A few dressed operators in place of all of T1 and T2: 12 electrons in 8 orbitals of the molecule CC(=O)OCl

The molecule C₂H₃ClO₂ (SMILES CC(=O)OCl, with its heavy atoms numbered from the left). Its heavy atoms lie in the xy plane. Bond lengths in Å: C2–O3 1.19; O4–Cl 1.72. We keep 12 electrons in 8 localized RHF/6-31G orbitals, and freeze the other 36. Filled in the mean field: 1 = σ(O4–Cl), 2 = pz(O4), 3 = πz(C2–O3), 4 = p(O3), 5 = p(Cl), 6 = pz(Cl). Empty: 7 = σ*(O4–Cl), 8 = πz*(C2–O3).

H = Σ h_pq E_pq + ½ Σ (pq|rs)(E_pq E_rs − δ_qr E_ps), where E_pq = a_p†a_q + b_p†b_q, and a and b annihilate up and down electrons. Our bounds are for this finite model, defined by these rounded integrals, with h_pq = h_qp, (pq|rs) = (qp|rs) = (rs|pq) and all others zero. Repulsion integrals under 4 were replaced by their mean field. All energies are in millihartree.
h11 = −5006, h22 = −4541, h33 = −4047, h44 = −4129, h55 = −4041, h66 = −4010, h77 = −4244, h88 = −3613, h14 = −5, h15 = −39, h17 = −221, h23 = −12, h26 = −69, h28 = 176, h36 = −2, h38 = 184, h45 = 16, h47 = −29, h57 = 27, h68 = −9
(11|11) = 634, (11|22) = 556, (11|33) = 236, (11|44) = 229, (11|55) = 390, (11|66) = 388, (11|77) = 558, (11|88) = 295, (22|22) = 740, (22|33) = 267, (22|44) = 246, (22|55) = 269, (22|66) = 271, (22|77) = 493, (22|88) = 360, (33|33) = 599, (33|44) = 590, (33|55) = 187, (33|66) = 181, (33|77) = 217, (33|88) = 511, (44|44) = 733, (44|55) = 194, (44|66) = 184, (44|77) = 213, (44|88) = 469, (55|55) = 541, (55|66) = 480, (55|77) = 413, (55|88) = 196, (66|66) = 540, (66|77) = 412, (66|88) = 192, (77|77) = 537, (77|88) = 266, (88|88) = 549
(12|12) = 31, (15|15) = 16, (16|16) = 16, (17|17) = 173, (18|18) = 4, (23|23) = 7, (27|27) = 20, (28|28) = 49, (34|34) = 28, (38|38) = 149, (48|48) = 12, (56|56) = 30, (57|57) = 21, (67|67) = 21
(11|17) = 98, (11|26) = 6, (11|28) = −80, (11|38) = 36, (11|47) = 17, (11|68) = 4, (22|14) = 8, (22|17) = 194, (22|28) = −115, (22|38) = 57, (22|47) = 11, (33|14) = 7, (33|15) = 9, (33|17) = 28, (33|23) = −13, (33|28) = 55, (33|38) = −103, (33|47) = −20, (33|57) = −6, (33|68) = −11, (44|14) = 7, (44|15) = 10, (44|17) = 20, (44|23) = −23, (44|28) = 47, (44|38) = −150, (44|47) = −29, (44|57) = −7, (44|68) = −8, (55|14) = −7, (55|17) = −93, (55|28) = −21, (55|38) = 5, (55|47) = 13, (55|68) = 11, (66|14) = −6, (66|17) = −93, (66|28) = −22, (66|38) = 7, (66|47) = 13, (66|68) = 13, (77|17) = 57, (77|28) = −71, (77|38) = 28, (77|47) = 16, (77|68) = 7, (88|14) = 9, (88|15) = 8, (88|17) = 61, (88|23) = 10, (88|28) = 44, (88|36) = −4, (88|38) = 19, (88|47) = −11, (88|57) = −5, (88|68) = −13
(12|16) = 7, (12|18) = −9, (12|27) = 23, (12|67) = −5, (12|78) = −8, (14|17) = 8, (15|57) = −18, (16|67) = −18, (17|28) = −43, (17|38) = 19, (17|68) = −5, (18|27) = −7, (23|28) = 7, (23|38) = 30, (27|78) = −7, (28|47) = −5, (34|48) = −16, (36|38) = −5, (38|47) = 11

Can we bound the energy E of the lowest singlet to within 0.4 with a few well-chosen sums of cubic operators? The variational 2-RDM (two-electron reduced density matrix) lower bound, or bootstrap, is a semidefinite program. Its unknowns are the one- and two-body moments (expectation values), and it minimizes ⟨H⟩ under conditions that the true state meets. The moments that it finds, the minimizer, need not be those of any state. They can be taken real, and averaged over spin rotations and the changes of orbitals' signs that leave H unchanged. We start with the sum rules ⟨N⟩ = 12, ⟨E_pq N⟩ = 12⟨E_pq⟩ and ⟨S²⟩ = 0, and with ⟨O†O⟩ ≥ 0 for every O that removes two electrons (the P condition), adds two (Q) or moves one (G). The three-index conditions T1 and T2 are large, so we impose them only on a few chosen operators, such as eigenvectors of their matrices at the current minimizer. Each can give a separate inequality, or a row of a small matrix, which covers their combinations too. At each step we try further conditions, shortlist them by their results, and from that list keep the cheapest that meets the target, or else the cheapest that gains at least three quarters as much as the best.

For orbital 1, say, α1 = a1†a1, β1 = b1†b1, α1′ = 1 − α1, n1 = E11, m1 = 2 − n1, S1 is its spin, and z1 projects on zero occupation. A configuration lists the number of electrons in each orbital. The upper bound comes from a truncated configuration-interaction (CI) trial state, here multireference CISD (up to two electrons moved from 22222200, 22022202 or 02222220), at −29400.585. Its main configurations, with their weights rounded down, are 22222200 94.9%, 22022202 2.3%, 02222220 1.7%, 11222211 0.26%, 22122201 0.22%, 20222202 0.07%. We build several such states with the help of full CI, which is affordable here, and pick one with a small error. Full CI also guides the search, by showing how much is left to gain. Numbers are computed in floating point unless they are called proved. Proved bounds are rounded outwards. Unproved energies and gains can be off by 1 in their last digit, as we round them so that they add up. Working uses the printed numbers, an expectation value given without working uses the unrounded moments, and a 0 may be a small number rounded.

Step 1. P, Q and G give −29402.861, which leaves a gap of 2.276. We show a few of the moments, rounded, in units of 10⁻⁴. We mostly pick ones that differ a lot from the trial state's, or that a test below depends on.
moment | meaning | trial state | minimizer
m2 | holes in pz(O4) | 59 | 119
m2n8 | holes in pz(O4) times electrons in πz*(C2–O3) | 67 | 196
m3n7 | holes in πz(C2–O3) times electrons in σ*(O4–Cl) | 36 | 167
n7n8 | electrons in σ*(O4–Cl) times electrons in πz*(C2–O3) | 68 | 272
E82 | an electron from pz(O4) to πz*(C2–O3) | 143 | 267
E82² | a pair from pz(O4) to πz*(C2–O3) | −553 | −927
E87² | a pair from σ*(O4–Cl) to πz*(C2–O3) | 17 | 50
Against the trial state, the minimizer changes the terms of H that move no electrons by +3.50. Among the others, it saves most on moving a pair from pz(O4) to πz*(C2–O3) (−1.83), then an electron from pz(O4) to πz*(C2–O3) (−1.11), then two electrons from σ(O4–Cl) and pz(O4) to σ*(O4–Cl) and πz*(C2–O3) (−0.91).
With K = n7 + n8 electrons excited, ⟨K(K − 1)⟩/⟨K⟩ would be 1 for double excitations alone. It is 1.03 in the trial state and 1.34 in the minimizer, whose excitations come in larger bunches.

Erdahl's T1 condition is ⟨O†O + OO†⟩ ≥ 0 for any sum O of products of three annihilators. The three-body terms cancel. T2 is like T1, but for products of a creator followed by two annihilators.
We count one eigenvector for each spin multiplet, and mark the quartets with a star. T1's lowest eigenvalues are −33, −17, −12, −9.7, −7.1, −4.6, −2.3, −0.7, −0.6. T2's lowest eigenvalues are −55, −45, −37, −32, −30, −29, −29, −26, −24. The lowest eigenvector of T2 begins 0.37 b8†b8b3 + 0.35 a8†a8b3 + 0.34 a2†b3a3 − 0.25 a8†b8a8 + 0.21 a3†b8a3. These terms carry 48% of its weight, and on their own give ⟨O†O + OO†⟩ = 669, so the small terms are what makes it negative.

To find the numbered tests, we scan thousands of simple three-index inequalities at the minimizer, and pick a few that it breaks, favouring short ones with a large estimated gain.

(1) This tests the amplitude for moving a pair from πz(C2–O3) to πz*(C2–O3) with the T1 operators u = a2a8b8, v = a2a3b3 and w = a2a7b7, writing (u,v) for ⟨u†v + vu†⟩.
(u,u) = ⟨α2α8β8 + α2′α8′β8′⟩ = ⟨α2′ − α2′α8 − α2′β8 + α8β8⟩ = 59 − 59 − 39 + 266 = 227
(v,v) = ⟨α2α3β3 + α2′α3′β3′⟩ = ⟨1 − α2′ − α3′ − β3′ + α2′α3′ + α2′β3′ + α3′β3′⟩ = 10000 − 59 − 265 − 265 + 21 + 19 + 245 = 9696
(w,w) = ⟨α2α7β7 + α2′α7′β7′⟩ = ⟨α2′ − α2′α7 − α2′β7 + α7β7⟩ = 59 − 36 − 45 + 205 = 183
(u,v) = ⟨a8†b8†b3a3⟩ = −1531
(u,w) = ⟨a8†b8†b7a7⟩ = 25
(v,w) = ⟨a7†b7†b3a3⟩ = 2
For O = 19u + 3v − 2w, (O,O) = 361(227) + 9(9696) + 4(183) + 114(−1531) − 76(25) − 12(2) = −6515, which is impossible. The trial state gives 3048.

T2′ extends T2 by letting each of its two squares add its own single annihilators, on any of the same orbitals, to O. Braces limit O to some orbitals. Eigenvectors halfway to the trial state are taken at the mean of its moments and the minimizer's. Hastings's perturbative operators are [T, a_p] for empty p and [T†, a_p] for filled p, where T = ½ Σ (pi|qj) E_pi E_qj/(ε_i + ε_j − ε_p − ε_q), over filled i, j and empty p, q, has the double excitations of first-order perturbation theory, and ε is the diagonal of the Fock matrix.
A condition's cost is its number of Lagrange multipliers: one for an equation or inequality, and r(r + 1)/2 for each spin block with r rows, which makes 6304 for P, Q and G. Its gain is the rise in the bound when we add it and solve again.
condition | cost | gain
lowest T1 eigenvector | 1 | 0.499
lowest T2 eigenvector | 1 | 0.397
(1) with any coefficients | 6 | 0.189
7 lowest T1 eigenvectors as separate inequalities | 7 | 0.579
7 lowest T2 eigenvectors as separate inequalities | 7 | 0.650
7 lowest T1 eigenvectors as one matrix | 28 | 0.637
7 lowest T2 eigenvectors as one matrix | 28 | 0.728
7 lowest T2 eigenvectors halfway to the trial state as one matrix | 28 | 1.013
T1 on {2,3,8} | 37 | 0.264
10 lowest T1 eigenvectors as one matrix | 55 | 0.639
T2′ on the commutators [H, a_p] | 300 | 0.000
T2′ on the perturbative operators | 300 | 0.000
We keep the 7 lowest T2 eigenvectors halfway to the trial state as one matrix, and the gap falls to 1.263.

Step 2. The unit is now 10⁻⁵.
moment | meaning | trial state | minimizer
z1 | σ(O4–Cl) empty | 1764 | 1783
m2n7 | holes in pz(O4) times electrons in σ*(O4–Cl) | 521 | 1018
n7n8 | electrons in σ*(O4–Cl) times electrons in πz*(C2–O3) | 683 | 1269
S1·S7 | spin correlation of σ(O4–Cl) and σ*(O4–Cl) | −255 | −289
E71E82 | electrons from σ(O4–Cl) to σ*(O4–Cl) and from pz(O4) to πz*(C2–O3) | 9701 | 10579

T1's lowest eigenvalues are −122, −69, −57, −53, −19, −10, −9.0, −7.4. T2's lowest eigenvalues are −159, −154, −137, −137, −120, −109, −100, −99*, −98. The lowest eigenvector of T2 begins 0.33 a7†a8b3 − 0.32 a1†a7b1 + 0.25 a1†b7a1 − 0.21 a7†b8a3 + 0.21 a7†b7a7. These terms carry 36% of its weight, and on their own give ⟨O†O + OO†⟩ = 6388.

(2) This tests the amplitude for moving an electron from p(O3) to σ*(O4–Cl) with the T2 operators u = b1†a1a7, v = b2†a2a7 and w = b1†a1a4.
(u,u) = ⟨α1β1′α7 + α1′β1α7′⟩ = ⟨α1′ − α1′β1′ − α1′α7 + β1′α7⟩ = 14
(v,v) = ⟨α2β2′α7 + α2′β2α7′⟩ = ⟨α2′ − α2′β2′ − α2′α7 + β2′α7⟩ = 292
(w,w) = ⟨α1β1′α4 + α1′β1α4′⟩ = ⟨β1′ − α1′β1′ + α1′α4′ − β1′α4′⟩ = 203
(u,v) = ⟨−a1†b2†b1a2⟩ = −75
(u,w) = ⟨−a7†a4α1′ + a7†a4β1′⟩ = 22
(v,w) = 0
For O = 8u + 2v − w, (O,O) = 64(14) + 4(292) + 203 + 32(−75) − 16(22) − 4(0) = −485, which is impossible. The trial state gives 328.

Three sets in braces give the orbitals for each of O's three factors.
To search for good orbitals for a type of condition, we estimate the gains of many choices, solve with up to three of the most promising, and list the best. Other candidates may just take the orbitals of a numbered test. In all we solve with 11 conditions, and list 10.
condition | cost | gain
(2) with any coefficients | 6 | 0.007
7 lowest T1 eigenvectors as separate inequalities | 7 | 0.130
7 lowest T2 eigenvectors as separate inequalities | 7 | 0.125
8 lowest T1 eigenvectors as separate inequalities | 8 | 0.130
4 lowest T1 eigenvectors halfway to the trial state as one matrix | 10 | 0.137
7 lowest T1 eigenvectors as one matrix | 28 | 0.159
7 lowest T2 eigenvectors as one matrix | 28 | 0.134
14 lowest T2 eigenvectors as one matrix | 72 | 0.158
T2 on {2,3,8}†{7}{1,4} | 99 | 0.011
7 lowest T2 eigenvectors in one matrix with those kept | 105 | 0.208
We keep the 7 lowest T1 eigenvectors as one matrix, and the gap falls to 1.104.

Step 3.
moment | meaning | trial state | minimizer
n7 | electrons in σ*(O4–Cl) | 4308 | 4621
z4 | p(O3) empty | 8 | 15
n7n8 | electrons in σ*(O4–Cl) times electrons in πz*(C2–O3) | 683 | 1097
S4·S7 | spin correlation of p(O3) and σ*(O4–Cl) | −62 | −128
E71E82 | electrons from σ(O4–Cl) to σ*(O4–Cl) and from pz(O4) to πz*(C2–O3) | 9701 | 10543

T1's lowest eigenvalues are −61, −57, −24, −13, −7.3, −4.4, −1.4. T2's lowest eigenvalues are −101, −87, −86, −80, −76, −74, −70, −67*, −65. The lowest eigenvector of T2 begins 0.49 a7†a8b3 − 0.41 a7†b7a7 − 0.27 a7†b8a3 + 0.22 b7†b8b3 − 0.20 a8†a8b7. These terms carry 57% of its weight, and on their own give ⟨O†O + OO†⟩ = 607.

(3) This tests a diagonal element of T2 on p(O3) and σ*(O4–Cl), with u = b4†a4a7.
(u,u) = ⟨α4β4′α7 + α4′β4α7′⟩ = ⟨α4′ − α4′β4′ − α4′α7 + β4′α7⟩ = 93 − 15 − 92 + 6 = −8, which is impossible. The trial state gives 0.5.

condition | cost | gain
T2 on {4}†{4}{7} | 4 | 0.003
7 lowest T1 eigenvectors as separate inequalities | 7 | 0.043
7 lowest T2 eigenvectors as separate inequalities | 7 | 0.097
14 lowest T2 eigenvectors as separate inequalities | 14 | 0.103
7 lowest T1 eigenvectors as one matrix | 28 | 0.047
7 lowest T2 eigenvectors as one matrix | 28 | 0.123
7 lowest T1 eigenvectors in one matrix with those kept | 105 | 0.063
7 lowest T2 eigenvectors in one matrix with those kept | 105 | 0.159
T2′ on the commutators [H, a_p] | 300 | 0.000
We keep the 7 lowest T2 eigenvectors as one matrix, and the gap falls to 0.981.

Step 4. The unit is now 10⁻⁴.
moment | meaning | trial state | minimizer
m2 | holes in pz(O4) | 59 | 74
n7 | electrons in σ*(O4–Cl) | 431 | 455
n7n8 | electrons in σ*(O4–Cl) times electrons in πz*(C2–O3) | 68 | 99
E82 | an electron from pz(O4) to πz*(C2–O3) | 143 | 160
E71E82 | electrons from σ(O4–Cl) to σ*(O4–Cl) and from pz(O4) to πz*(C2–O3) | 970 | 1057
Against the trial state, the minimizer changes the terms of H that move no electrons by +1.76. Among the others, it saves most on moving two electrons from σ(O4–Cl) and pz(O4) to σ*(O4–Cl) and πz*(C2–O3) (−0.74), then an electron from pz(O4) to πz*(C2–O3) (−0.45), then an electron from σ(O4–Cl) to σ*(O4–Cl) (−0.38).

T1's lowest eigenvalues are −3.7, −3.3, −2.7, −1.6, −1.4, −0.2, −0.1. T2's lowest eigenvalues are −6.2, −5.6, −5.3, −5.0, −4.8, −4.5, −4.3, −4.3, −4.2. The lowest eigenvector of T2 begins 0.51 a8†b8a8 + 0.25 a2†a7b1 + 0.23 a3†a8b3 + 0.20 a2†b1a1 − 0.20 b1†b8b1. These terms carry 46% of its weight, and on their own give ⟨O†O + OO†⟩ = 428.

We solve with 10 conditions, and list 9.
condition | cost | gain
lowest T1 eigenvector | 1 | 0.018
lowest T2 eigenvector | 1 | 0.045
7 lowest T1 eigenvectors as separate inequalities | 7 | 0.024
7 lowest T2 eigenvectors as separate inequalities | 7 | 0.063
7 lowest T1 eigenvectors as one matrix | 28 | 0.028
7 lowest T2 eigenvectors as one matrix | 28 | 0.090
T2 on {4,7}†{7}{1,4} | 46 | 0.011
7 lowest T1 eigenvectors in one matrix with those kept | 105 | 0.048
7 lowest T2 eigenvectors in one matrix with those kept | 231 | 0.164
We keep the 7 lowest T2 eigenvectors in one matrix with those kept, and the gap falls to 0.817.

Step 5.
moment | meaning | trial state | minimizer
n7 | electrons in σ*(O4–Cl) | 431 | 447
n7n8 | electrons in σ*(O4–Cl) times electrons in πz*(C2–O3) | 68 | 92
S4·S7 | spin correlation of p(O3) and σ*(O4–Cl) | −6 | −10
E41 | an electron from σ(O4–Cl) to p(O3) | −13 | −16
E71E82 | electrons from σ(O4–Cl) to σ*(O4–Cl) and from pz(O4) to πz*(C2–O3) | 970 | 1036

T1's lowest eigenvalues are −1.6, −1.5, −1.2, −1.2, −1.1. T2's lowest eigenvalues are −4.3, −4.1, −3.8, −3.6, −3.2, −3.1, −3.1, −2.9, −2.8. The lowest eigenvector of T2 begins 0.41 a1†a7b1 − 0.33 a1†b7a1 − 0.32 b7†b7b1 + 0.20 a8†b8a7 + 0.19 a2†a8b1. These terms carry 46% of its weight, and on their own give ⟨O†O + OO†⟩ = 1072.

(4) This tests the amplitude for moving an electron from σ(O4–Cl) to p(O3) with the T2 operators u = b4†a4a7 and v = b4†a1a7.
(u,u) = ⟨α4β4′α7 + α4′β4α7′⟩ = ⟨α4′ − α4′β4′ − α4′α7 + β4′α7⟩ = 7 − 1 − 7 + 0 = −1, which is already impossible
(v,v) = ⟨α1β4′α7 + α1′β4α7′⟩ = ⟨α1′ − α1′β4′ − α1′α7 + β4′α7⟩ = 198 − 0 − 198 + 0 = 0
(u,v) = ⟨−a4†a1 + a4†a1β4′ + a4†a1α7⟩ = −(−8) + 0 + (−8) = 0
For O = 2u − v, (O,O) = 4(−1) + 0 − 4(0) = −4, which is impossible. The trial state gives 0.7. Mixing in 4/4.7 ≈ 85% of the trial state would repair it, so alone it can close at most that much of the gap.

condition | cost | gain
(4) alone | 1 | 0.005
5 lowest T1 eigenvectors as separate inequalities | 5 | 0.023
3 lowest T1 eigenvectors halfway to the trial state as one matrix | 6 | 0.014
7 lowest T2 eigenvectors as separate inequalities | 7 | 0.062
14 lowest T2 eigenvectors as separate inequalities | 14 | 0.077
5 lowest T1 eigenvectors as one matrix | 15 | 0.027
7 lowest T2 eigenvectors as one matrix | 28 | 0.078
5 lowest T1 eigenvectors in one matrix with those kept | 78 | 0.040
7 lowest T2 eigenvectors in one matrix with those kept | 406 | 0.135
We keep the 7 lowest T2 eigenvectors in one matrix with those kept, and the gap falls to 0.682.

Step 6.
moment | meaning | trial state | minimizer
m2 | holes in pz(O4) | 59 | 67
m3n7 | holes in πz(C2–O3) times electrons in σ*(O4–Cl) | 36 | 53
n7n8 | electrons in σ*(O4–Cl) times electrons in πz*(C2–O3) | 68 | 99
E71 | an electron from σ(O4–Cl) to σ*(O4–Cl) | −202 | −193
E82 | an electron from pz(O4) to πz*(C2–O3) | 143 | 141

T1's lowest eigenvalues are −2.0, −1.7, −1.2, −0.8, −0.7. T2's lowest eigenvalues are −2.9, −2.8, −2.7, −2.5, −2.3, −2.3, −2.1, −2.1*, −2.0. The lowest eigenvector of T2 begins 0.34 b2†b8b2 + 0.24 a2†a8b3 + 0.24 a2†a8b2 − 0.23 b4†b8b4 + 0.23 b8†b8b3. These terms carry 34% of its weight, and on their own give ⟨O†O + OO†⟩ = 158.

We solve with 9 conditions, and list 8.
condition | cost | gain
5 lowest T1 eigenvectors as separate inequalities | 5 | 0.028
7 lowest T2 eigenvectors as separate inequalities | 7 | 0.054
5 lowest T1 eigenvectors as one matrix | 15 | 0.031
7 lowest T2 eigenvectors halfway to the trial state as one matrix | 22 | 0.080
7 lowest T2 eigenvectors as one matrix | 28 | 0.081
5 lowest T1 eigenvectors in one matrix with those kept | 78 | 0.038
T2 on {2,4}†{7}{1,2,4} | 99 | 0.002
7 lowest T2 eigenvectors in one matrix with those kept | 630 | 0.132
We keep the 7 lowest T2 eigenvectors in one matrix with those kept, and the gap falls to 0.550.

We stop here, at our limit of six steps.

These six additions cost 1351, and fall short of the target. Leaving out each addition in turn would lose 0.000, 0.027, 0.000, 0.000, 0.000 and 0.132. For comparison, P, Q and G would leave 1.351 with all of T1 at a cost of 15792, or 0.231 with all of T2′ at a cost of 164856.

For the conditions that we kept, the Lagrange multipliers write H as a constant plus terms with nonnegative expectation values (a sum-of-squares certificate, too long to print). Rounding them and the trial state, checking in exact arithmetic and rounding the result outwards proves −29401.135 ≤ E ≤ −29400.584.
Evaluating the certificate in the trial state shows where the remaining gap is, rounded so as to add up: 0.004 in P, 0.121 in Q, 0.081 in G, 0.025 in step 2's addition, 0.006 in step 5's addition and 0.313 in step 6's addition. The other conditions have under 0.001 each. Full CI gives −29400.779, so 0.194 of the gap is the trial state's own error.